Three-photon Rabi model with a Kerr term: sixth level of a sector

A doublet (σz = ±1, σ₊ = σ₋† = |↑⟩⟨↓|) couples to an untruncated oscillator a. In units of a's quantum,
H = a†a + 1.5σz + 0.1a†²a² + 0.1(a³ + a†³)(σ₊ + σ₋).
Enclose the sixth-lowest eigenvalue E among the states that H connects to |0,↓⟩ (no quanta).

Bounds are rounded outwards (lower ones down, upper ones up). Gaps and percentage errors come from the printed numbers.

a³σ₊ annihilates |0,↓⟩, and a†³σ₊ and a†³σ₋ alternately generate |0,↓⟩, |3,↑⟩, |6,↓⟩, |9,↑⟩, |12,↓⟩, …. In this chain d(n) = ⟨n|H|n⟩ and β(n) = ⟨n−1|H|n⟩², counting sites from 0.
|6j,↓⟩: d(2j) = 6j − 1.5 + 0.1(6j)(6j−1) = 3.6j² + 5.4j − 1.5, β(2j) = 0.01(6j)(6j−1)(6j−2).
|6j+3,↑⟩: d(2j+1) = (6j+3) + 1.5 + 0.1(6j+3)(6j+2) = 3.6j² + 9j + 5.1, β(2j+1) = 0.01(6j+3)(6j+2)(6j+1).
Thus d = −1.5, 5.1, 7.5, 17.7, 23.7, 37.5, 47.1, 64.5, … and β = 0, 0.06, 1.2, 5.04, 13.2, 27.3, 48.96, 79.8, ….

For any weight q > 0, a link can lower the energy by at most qψ(n)² + (β/q)ψ(n−1)², by a completed square. So H ≥ diag R, with R(n) = d(n) − q(n) − β(n+1)/q(n+1) and q(0) = 0. For the tail, q(2j) = 0.02(6j)(6j−1) and q(2j+1) = 0.04(6j+3)(6j+2) give
R(2j) = 3.6j² + 5.4j − 1.5 − 0.02(6j)(6j−1) − 0.25(6j+1) = 2.88j² + 4.02j − 1.75,
R(2j+1) = 3.6j² + 9j + 5.1 − 0.04(6j+3)(6j+2) − 0.5(6j+4) = 2.16j² + 4.8j + 2.86.
Beyond site 10, R(n) ≥ R(11) = 80.86 ≥ x = 34.844, so there the pivots of H − x, eliminated inwards by p(n) = d(n) − x − β(n+1)/p(n+1), are at least q(n). From q(11) = 42.24, rounding down:
p(10): 80.656 − 327.36/42.24 → 72.906
p(9): 63.856 − 243.6/72.906 → 60.514
p(8): 42.856 − 175.5/60.514 → 39.955
p(7): 29.656 − 121.44/39.955 → 26.616
p(6): 12.256 − 79.8/26.616 → 9.257
p(5): 2.656 − 48.96/9.257 → −2.633
p(4): −11.144 + 27.3/2.633 → −0.776
p(3): −17.144 + 13.2/0.776 → −0.134
p(2): −27.344 + 5.04/0.134 → 10.267
p(1): −29.744 − 1.2/10.267 → −29.861
p(0): −36.344 + 0.06/29.861 → −36.342
With five negative pivots, Sylvester's law of inertia allows at most five levels below x, so E ≥ 34.844.

Cutting the chain after site 10 can only raise each level (Ritz). At x = 34.846, rounding up:
p(10): 80.654 → 80.654
p(9): 63.854 − 243.6/80.654 → 60.834
p(8): 42.854 − 175.5/60.834 → 39.97
p(7): 29.654 − 121.44/39.97 → 26.616
p(6): 12.254 − 79.8/26.616 → 9.256
p(5): 2.654 − 48.96/9.256 → −2.635
p(4): −11.146 + 27.3/2.635 → −0.785
p(3): −17.146 + 13.2/0.785 → −0.33
p(2): −27.346 + 5.04/0.33 → −12.073
p(1): −29.746 + 1.2/12.073 → −29.646
p(0): −36.346 + 0.06/29.646 → −36.343
Six are negative, so E < 34.846.

Likewise, with more digits and enough sites to converge, for levels 1 to 7:
level | uncoupled | lower | upper
1 | −1.5 | −1.5093 | −1.5092
2 | 5.1 | 4.6236 | 4.6237
3 | 7.5 | 7.4697 | 7.4698
4 | 17.7 | 16.1486 | 16.1487
5 | 23.7 | 23.6682 | 23.6683
6 | 37.5 | 34.8446 | 34.8447
7 | 47.1 | 46.9396 | 46.9397
Levels 2 and 3 stay at least 2.84 apart.

Levels 5 to 7 have the mean spacing D ≈ 11.6. Each row is a separate certificate, whose pivots keep more digits than the worked ones.
last site kept | lower (pivots) | upper (chain cut there) | gap/D | time
5 | 32.81 | 39.32 | 0.56 | 6 ms
6 | 34.25 | 35.66 | 0.12 | 6 ms
7 | 34.45 | 34.94 | 0.042 | 6 ms
9 | 34.8430 | 34.8451 | 1.8e-4 | 6 ms
10 | 34.844641 | 34.844682 | 3.5e-6 | 8 ms
12 | 34.844665745 | 34.844665788 | 3.7e-9 | 6 ms

The uncertified eigenvector's largest weights are 52% on |15,↑⟩, 30% on |18,↓⟩ and 13% on |12,↓⟩, with ⟨a†a⟩ ≈ 15.7 and ⟨σz⟩ ≈ 0.129. Second-order perturbation theory about site 5 gives 37.5 + 27.3/13.8 − 48.96/9.6 ≈ 34.378, which is too low by 4.0% of D.